Rydberg blockade on an 18-site fragment of the face-centred cubic lattice, at detuning Δ = 1.5

Among 18 atoms, the blockaded pairs are 1–4, 2–3, 3–6, 3–8, 4–5, 4–7, 5–7, 5–10, 5–11, 5–13, 6–7, 6–8, 6–12, 7–13, 8–12, 8–14, 8–15, 9–10, 9–17, 10–11, 10–17, 11–13, 12–14, 14–15, 15–16, 15–18, 16–18. No such pair may be doubly excited. In units of half the Rabi frequency, H = −Σ σˣᵢ − Δk on the allowed configurations, where k counts excited atoms and Δ = 1.5. Bound the lowest energy E₀.

Bounds, including those on Hψ/ψ, ⟨k⟩ and the cliques' levels, are rounded outwards (lower ones down, upper ones up). Widths come from the printed bounds.

Keeping the blockade only inside the cliques {1,4}, {2,3}, {5,11,13}, {6,7}, {8,12,14}, {9,10,17}, {15,16,18} enlarges the space, which can only lower the energy. Each clique is then a superatom whose drive grows as √size, with lowest level −(1.5 + √(2.25 + 4×3))/2 > −2.638 and −(1.5 + √(2.25 + 4×2))/2 > −2.351, so E₀ ≥ −4×2.638 − 3×2.351 = −17.605.

Off-diagonal elements are ≤ 0, so E₀ ≥ min Hψ/ψ for any ψ > 0 (Barta). The N(k) configurations with k excitations leave at most F(k) atoms free to be excited. Take ψ = 0.9ᵏ. Then Hψ/ψ (last column) is lowest for an excited set that leaves the most free:
k | N | such a set | its free atoms | F | −k/0.9 − 1.5k − 0.9F ≥
0 | 1 | {} | {1…18} | 18 | −16.2
1 | 18 | {1} | {2,3,5…18} | 16 | −17.02
2 | 126 | {1,2} | {5…18} | 14 | −17.83
3 | 440 | {1,2,9} | {5,6,7,8,11…16,18} | 11 | −17.74
4 | 820 | {1,2,6,14} | {5,9,10,11,13,16,17,18} | 8 | −17.65
5 | 800 | {1,2,6,14,16} | {5,9,10,11,13,17} | 6 | −18.46
6 | 360 | {1,2,6,9,14,16} | {5,11,13} | 3 | −18.37
7 | 48 | {1,2,5,6,9,14,16} | {} | 0 | −18.28
So this ψ gives E₀ ≥ −18.46. From above, ψ = 1.1ᵏ weights the rows by N×1.21ᵏ ≈ 1, 21.8, 184, 779, 1758, 2075, 1130, 182. The unrounded weights give ⟨k⟩ ≥ 4.597, so E₀ ≤ −(1.5 + 2/1.1)⟨k⟩ ≤ −15.25.

Now let ψ be any function of k. Barta gives E₀ ≥ −18.16 if every ratio r(k) = ψ(k+1)/ψ(k) has F(k)r(k) ≤ 18.16 − 1.5k − k/r(k−1). Rounding each down:
  r(0) = 18.16/18 → 1.008
  r(1) = (18.16 − 1.5 − 1/1.008)/16 → 0.979
  r(2) = (18.16 − 3 − 2/0.979)/14 → 0.936
  r(3) = (18.16 − 4.5 − 3/0.936)/11 → 0.95
  r(4) = (18.16 − 6 − 4/0.95)/8 → 0.993
  r(5) = (18.16 − 7.5 − 5/0.993)/6 → 0.937
  r(6) = (18.16 − 9 − 6/0.937)/3 → 0.918
and finally 18.16 − 10.5 − 7/0.918 ≈ 0.035 ≥ 0. This is a tridiagonal eigenproblem with squared off-diagonals (k+1)F(k) = 18, 32, 42, 44, 40, 36, 21. Rayleigh's upper bound replaces F(k) by its mean (k+1)N(k+1)/N(k), giving 18, 2²×126/18 ≈ 28.0, 3²×440/126 ≈ 31.4, 4²×820/440 ≈ 29.8, 5²×800/820 ≈ 24.4, 6²×360/800 ≈ 16.2, 7²×48/360 ≈ 6.53.

Or each excited atom brings its own factor:
atoms | neighbours | factor | true occupation ≈
1, 2 | 1: {4} | 1.33 | 0.65
9, 16, 17, 18 | 9: {10,17} | 0.9 | 0.34
3, 4 | 3: {2,6,8} | 0.92 | 0.10
11, 14 | 11: {5,10,13} | 1.13 | 0.49
12, 13 | 12: {6,8,14} | 0.91 | 0.16
6, 7 | 6: {3,7,8,12} | 1.13 | 0.34
10, 15 | 10: {5,9,11,17} | 0.86 | 0.04
5, 8 | 5: {4,7,10,11,13} | 0.67 | 0.05
Of the 2613 configurations, none is worse than the first of these three:
  {1,2} excited, {5…18} free: −3 − 2/1.33 − 2×0.67 − 4×1.13 − 4×0.9 − 2×0.86 − 2×0.91 ≥ −17.504
  {1} excited, {2,3,5…18} free: −1.5 − 1/1.33 − 1.33 − 0.92 − 2×0.67 − 4×1.13 − 4×0.9 − 2×0.86 − 2×0.91 ≥ −17.502
  none excited, all free: −2×1.33 − 2×0.92 − 2×0.67 − 4×1.13 − 4×0.9 − 2×0.86 − 2×0.91 ≥ −17.500
So E₀ ≥ −17.504, against −18.46 with one factor.

Barta's and Rayleigh's bounds, each optimized separately, with parameters counted after symmetry and widths relative to the 5.4663 that driving provably gains below −10.5:
  ψ(k), from the two tridiagonal eigenvalues (7 parameters): [−18.1532, −15.2942], 52%
  a factor per excited atom (8 parameters): [−17.4884, −15.8420], 30%
  × a function of k (14 parameters): [−17.0977, −15.8483], 23%
  × a factor per free atom (20 parameters, 0.1 s): [−16.3451, −15.9459], 7.3%
  × second-neighbour pair factors (29 parameters, 0.1 s): [−16.2769, −15.9490], 6.0%
  eigenvector (all 2613 configurations): [−15.9664, −15.9663]

Elsewhere ψ(k) gives [−4.04, −3.74] at Δ = −4, [−11.63, −9.68] at Δ = 0, [−20.77, −17.76] at Δ = 2 and [−141.05, −140.32] at Δ = 20. For large Δ the ends approach −7Δ − 21/Δ and −7Δ − 6.53/Δ.